A wire network of four cells at flux 1/4 per square

· 1 · · ·
· 1 1 1 ·
2 3 1 1 4
2 · 1 1 ·

Equal digits mark the unit squares of one cell, and thin wires follow the cells' outlines. With f = 1/4 flux quanta per square, bound the lowest eigenvalue λ of (−i d/ds − a)², where a is the vector potential along a wire and junctions are Kirchhoff. In a superconductor, λ sets the Little–Parks shift of Tc.

Bounds are rounded outwards (lower ones down, upper ones up). Percentages come from the printed bounds.

From the picture's lower left corner, the junctions are at A(1, 2), B(4, 2), C(1, 1), D(2, 1), E(4, 1). A ring of length P whose flux is δ from an integer costs at least (2πδ/P)². Share out each wire's kinetic energy among rings:

cells enclosed | wires | P | flux | level | share | share×level ≥
2 | AC AC′ | 6 | 1/2 | π²/36 | 1/10 | 0.0274
3 | AC AD CD | 4 | 1/4 | π²/64 | 1/5 | 0.0308
4 | BE BE′ | 4 | 1/4 | π²/64 | 1/5 | 0.0308
1, 4 | AB AD BE′ DE | 16 | 9/4 | π²/1024 | 1/10 | 0.0009
1, 2, 3 | AB AC′ BE CD DE | 18 | 11/4 | π²/1296 | 1/10 | 0.0007
1, 3, 4 | AB AC BE′ CD DE | 16 | 5/2 | π²/256 | 7/10 | 0.0269

No wire's shares may exceed 1 in all, and each wire collects share×level from every ring through it. The phase θ is for later.

wire | cells beside it | ℓ | θ = 2πf∫x dy | share used | cost per probability
AB | 1 | 7 | −2π | 9/10 | 0.0009 + 0.0007 + 0.0269 = 0.0285
AC | 2, 3 | 1 | −π/2 | 1 | 0.0274 + 0.0308 + 0.0269 = 0.0851
AC′ | 2 | 5 | π/2 | 1/5 | 0.0274 + 0.0007 = 0.0281
AD | 1, 3 | 2 | −π | 3/10 | 0.0308 + 0.0009 = 0.0317
BE | 1, 4 | 1 | −2π | 3/10 | 0.0308 + 0.0007 = 0.0315
BE′ | 4 | 3 | −5π/2 | 1 | 0.0308 + 0.0009 + 0.0269 = 0.0586
CD | 3 | 1 | 0 | 1 | 0.0308 + 0.0007 + 0.0269 = 0.0584
DE | 1 | 4 | π | 9/10 | 0.0009 + 0.0007 + 0.0269 = 0.0285

The cheapest wire bounds the whole, so λ ≥ 0.0281, set by AC′. From above, London's trial state has constant modulus. If its phase winds (2, 1, 0, 0) times around the cells, its loop currents 2πj obey Kirchhoff's equations, with lengths as resistances and winding − flux as the source:

14j₁ − 2j₃ − j₄ = 2 − 2
6j₂ − j₃ = 1 − 1/2
−2j₁ − j₂ + 4j₃ = −1/4
−j₁ + 4j₄ = −1/4

Thus j ≈ (−0.0118, 0.0751, −0.0496, −0.0654), and Σj×(right side) ≈ 0.06630. Times 4π², over the total length 24, this gives λ ≤ 0.1091. The windings (2, 0, 0, 0) give the next-lowest value, 0.1492.

Solving on each wire gives an exact count. The levels below k² number Σ⌊kℓ/π⌋ plus the negative pivots of the Hermitian matrix with diagonal Σ cot kℓ and off-diagonals −Σexp(iθ)/sin kℓ.

Here every kℓ is below π, so only the pivots count.

k | pivots, A to E | count
0.2724 | 5.09, 3.95, 5.87, 2.43, 0.0026 | 0
0.2725 | 5.09, 3.95, 5.86, 2.42, −0.0016 | 1

The count gives 0.074201 ≤ λ ≤ 0.074257. The rings reach 38% of that upper bound, and London's exceeds it by 47%.

The three methods at this and other fields:

flux f | rings' bound, best shares | λ | London's bound | windings
1/20 | 0.0163 | 0.0300 to 0.0301 | 0.0316 | (0, 0, 0, 0)
1/10 | 0.00704 | 0.0215 to 0.0216 | 0.0242 | (1, 0, 0, 0)
1/5 | 0.0281 | 0.0644 to 0.0645 | 0.0966 | (2, 0, 0, 0)
1/4 | 0.0293 | 0.074201 to 0.074257 | 0.110 | (2, 1, 0, 0)
3/10 | 0.0301 | 0.0997 to 0.0998 | 0.126 | (3, 1, 0, 0)
2/5 | 0.0288 | 0.100 to 0.101 | 0.166 | (3, 1, 0, 0)
1/2 | 0.0465 | 0.0996 to 0.0997 | 0.213 | (4, 1, 0, 1)